Testing six moments of three qubits

X, Y, Z are Pauli matrices. Does any state have these means?
  (a) ⟨X₃⟩ = −0.9, ⟨Y₁Y₃⟩ = 0.3, ⟨Z₁X₂⟩ = 0, ⟨X₁X₂Z₃⟩ = 0.1, ⟨Z₁X₂X₃⟩ = −0.5, ⟨Z₁Y₂Y₃⟩ = 0.2
  (b) ⟨X₃⟩ = 0, ⟨Y₁Y₃⟩ = −0.8, ⟨Z₁X₂⟩ = −0.4, ⟨X₁X₂Z₃⟩ = 0.4, ⟨Z₁X₂X₃⟩ = −0.4, ⟨Z₁Y₂Y₃⟩ = −0.2
  (c) ⟨X₃⟩ = 0.5, ⟨Y₁Y₃⟩ = 0.6, ⟨Z₁X₂⟩ = 0.1, ⟨X₁X₂Z₃⟩ = 0, ⟨Z₁X₂X₃⟩ = 0.4, ⟨Z₁Y₂Y₃⟩ = −0.9
  (d) ⟨X₃⟩ = 0.9, ⟨Y₁Y₃⟩ = 0.3, ⟨Z₁X₂⟩ = 0.8, ⟨X₁X₂Z₃⟩ = 0.5, ⟨Z₁X₂X₃⟩ = 0.9, ⟨Z₁Y₂Y₃⟩ = −0.4

(a) For A = x₁·iY₂ + x₂·X₁X₃ + x₃·Z₁Z₃ + x₄·iZ₁Y₃ + x₅·iX₂Y₃ with real x, every state has ⟨A†A⟩ = xᵀMx ≥ 0. Here Mᵢⱼ is the real part of ⟨Oᵢ†Oⱼ⟩, for the operators O in A:
  M₁₁ = 1; M₁₂ = 0; M₁₃ = 0; M₁₄ = ⟨Z₁Y₂Y₃⟩; M₁₅ = 0
  M₂₂ = 1; M₂₃ = −⟨Y₁Y₃⟩; M₂₄ = 0; M₂₅ = −⟨X₁X₂Z₃⟩
  M₃₃ = 1; M₃₄ = ⟨X₃⟩; M₃₅ = ⟨Z₁X₂X₃⟩
  M₄₄ = 1; M₄₅ = ⟨Z₁X₂⟩
  M₅₅ = 1
With the given numbers, M = [[1, 0, 0, 0.2, 0], [0, 1, −0.3, 0, −0.1], [0, −0.3, 1, −0.9, −0.5], [0.2, 0, −0.9, 1, 0], [0, −0.1, −0.5, 0, 1]]. No principal 2 × 2 minor is negative. Completing squares,
  10xᵀMx = (2/5)(5x₁ + x₄)² + (3/80)(−15x₃ + 16x₄)² + (1/10)(10x₂ − 3x₃ − x₅)² + (53/80)(x₃ − 8x₅)² − (65/2)x₅².

The squared forms are independent, so a negative coefficient makes xᵀMx negative for some x, and no state has these means. For example, A = X₁X₃ + 2Z₁Z₃ + 2iZ₁Y₃ + iX₂Y₃ demands 10 − 4⟨Y₁Y₃⟩ − 2⟨X₁X₂Z₃⟩ + 8⟨X₃⟩ + 4⟨Z₁X₂X₃⟩ + 4⟨Z₁X₂⟩ ≥ 0, but 10 − 4·0.3 − 2·0.1 + 8·(−0.9) + 4·(−0.5) = −0.6.

(b) With the given numbers, M = [[1, 0, 0, −0.2, 0], [0, 1, 0.8, 0, −0.4], [0, 0.8, 1, 0, −0.4], [−0.2, 0, 0, 1, −0.4], [0, −0.4, −0.4, −0.4, 1]]. Completing squares,
  5xᵀMx = (1/5)(5x₁ − x₄)² + (1/30)(12x₄ − 5x₅)² + (1/5)(5x₂ + 4x₃ − 2x₅)² + (1/45)(9x₃ − 2x₅)² + (59/18)x₅².

No square has a negative coefficient, which proves nothing by itself. But the means are those of |↑↑↑⟩ + 2|↑↓↑⟩ − |↑↓↓⟩ + 3|↓↑↓⟩ + |↓↓↑⟩ + 2|↓↓↓⟩ (with Z = 1 on ↑), of squared norm 20.

(c) With the given numbers, M = [[1, 0, 0, −0.9, 0], [0, 1, −0.6, 0, 0], [0, −0.6, 1, 0.5, 0.4], [−0.9, 0, 0.5, 1, 0.1], [0, 0, 0.4, 0.1, 1]]. Completing squares,
  10xᵀMx = (2/5)(5x₂ − 3x₃)² + (1/10)(10x₁ − 9x₄)² + (1/10)(4x₃ + x₄ + 10x₅)² + (1/45)(23x₃ + 9x₄)² − (313/45)x₃².

No state has these means: A = 2iY₂ − X₁X₃ − Z₁Z₃ + 2iZ₁Y₃ demands 10 + 8⟨Z₁Y₂Y₃⟩ − 2⟨Y₁Y₃⟩ − 4⟨X₃⟩ ≥ 0, but 10 + 8·(−0.9) − 2·0.6 − 4·0.5 = −0.4.

(d) With the given numbers, M = [[1, 0, 0, −0.4, 0], [0, 1, −0.3, 0, −0.5], [0, −0.3, 1, 0.9, 0.9], [−0.4, 0, 0.9, 1, 0.8], [0, −0.5, 0.9, 0.8, 1]]. Completing squares,
  10xᵀMx = (2/5)(5x₁ − 2x₄)² + (1/10)(10x₂ − 3x₃ − 5x₅)² + (1/30)(15x₃ + 16x₄ + 15x₅)² + (1/40)(8x₃ + 5x₄)² − (91/120)x₄².

No state has these means: A = iY₂ − X₁X₃ − Z₁Z₃ + 2iZ₁Y₃ − iX₂Y₃ demands 8 + 4⟨Z₁Y₂Y₃⟩ − 2⟨Y₁Y₃⟩ − 2⟨X₁X₂Z₃⟩ − 4⟨X₃⟩ + 2⟨Z₁X₂X₃⟩ − 4⟨Z₁X₂⟩ ≥ 0, but 8 + 4·(−0.4) − 2·0.3 − 2·0.5 − 4·0.9 + 2·0.9 − 4·0.8 = −0.2.